Pair binding on an eight-site piece of the square lattice in the repulsive Hubbard model, over a range of U

The sites, with one orbital each, lie on a square grid:

     1
 2   3   4
     5   6   7
         8

The eight nearest-neighbour bonds are 2–3–4, 5–6–7, 1–3, 3–5, 4–6 and 6–8. The Hamiltonian is H = −t Σ hᵢⱼ + U Σ nᵢ↑nᵢ↓, where hᵢⱼ = Σσ (c†ᵢσ cⱼσ + h.c.) hops along a bond. Here t = 1, so energies are in units of t.

E(N) is the lowest energy of this finite model with N electrons, and Δ = E(6) + E(4) − 2E(5) is negative when a pair binds. What is its sign throughout 3 ≤ U ≤ 8?

Lower bounds are rounded down, and intervals where Δ's sign is proved are rounded inwards. Percentages come from the printed intervals.

The one-electron levels are ±2.449, ±1.414 and 0 (four times), so five free electrons leave an open shell, with one in the four orbitals at 0. Values on a grid prove nothing in between, but each E is a minimum of functions linear in U, and so is concave. It therefore lies above the chord through any two lower bounds, between their points, and below the straight line ⟨H(U)⟩ of any one trial state, whose slope is that state's number of doubly occupied sites. The lower bounds below come from verified Cholesky factorizations (the numbers of multiplets are 784 for N = 4, 1568 for N = 5 and 3136 for N = 6; 14 s in all), and the lines from the lowest state at each point, rounded upwards.

U | E(4) ≥ | line above E(4) | E(5) ≥ | line above E(5) | E(6) ≥ | line above E(6)
3 | −6.3630 | −7.2374 + 0.2915U | −6.1111 | −7.0754 + 0.3215U | −5.8910 | −6.9335 + 0.3476U
3.5 | −6.2266 | −7.1191 + 0.2551U | −5.9619 | −6.9306 + 0.2769U | −5.7304 | −6.7687 + 0.2967U
4 | −6.1071 | −7.003 + 0.2241U | −5.8330 | −6.7923 + 0.2399U | −5.5928 | −6.6134 + 0.2552U
5 | −5.9088 | −6.7845 + 0.1752U | −5.6231 | −6.5404 + 0.1835U | −5.3707 | −6.3353 + 0.193U
6 | −5.7523 | −6.5894 + 0.1396U | −5.4605 | −6.3231 + 0.1438U | −5.2005 | −6.0998 + 0.1499U
7 | −5.6267 | −6.4182 + 0.1131U | −5.3318 | −6.1375 + 0.1152U | −5.0668 | −5.9014 + 0.1193U
8 | −5.5240 | −6.2692 + 0.0932U | −5.2278 | −5.9792 + 0.094U | −4.9593 | −5.7338 + 0.0969U

The lines above the mean of E(4) and E(6) from U = 7 and 8 meet at U ≈ 7.4846, at a height of −5.2901. The rival chord, under E(5), is at −5.2814 there and clears both ends too, so Δ < 0 on that whole interval. The points were chosen one at a time, each near the middle of a long stretch that was still open. Using every interval's chords and the lines from its two ends, they decide this much:

point added | proved | share of the range left open
3 and 8 | Δ < 0 on (3, 3.1) and (7.84, 8) | 95%
6 | Δ < 0 on (3, 3.15), (5.79, 6.54) and (7.38, 8) | 70%
4 | Δ < 0 on (3, 3.37), (3.57, 4.31), (5.63, 6.54) and (7.38, 8) | 47%
5 | Δ < 0 on (3, 3.37), (3.57, 6.54) and (7.38, 8) | 21%
7 | Δ < 0 on (3, 3.37) and (3.57, 8) | 4.0%
3.5 | Δ < 0 on (3, 8) | 0%

Repulsion alone thus binds a pair here: at U = 4, two copies of the cluster gain at least 0.0332 (in units of t) by holding 4 and 6 electrons instead of 5 each.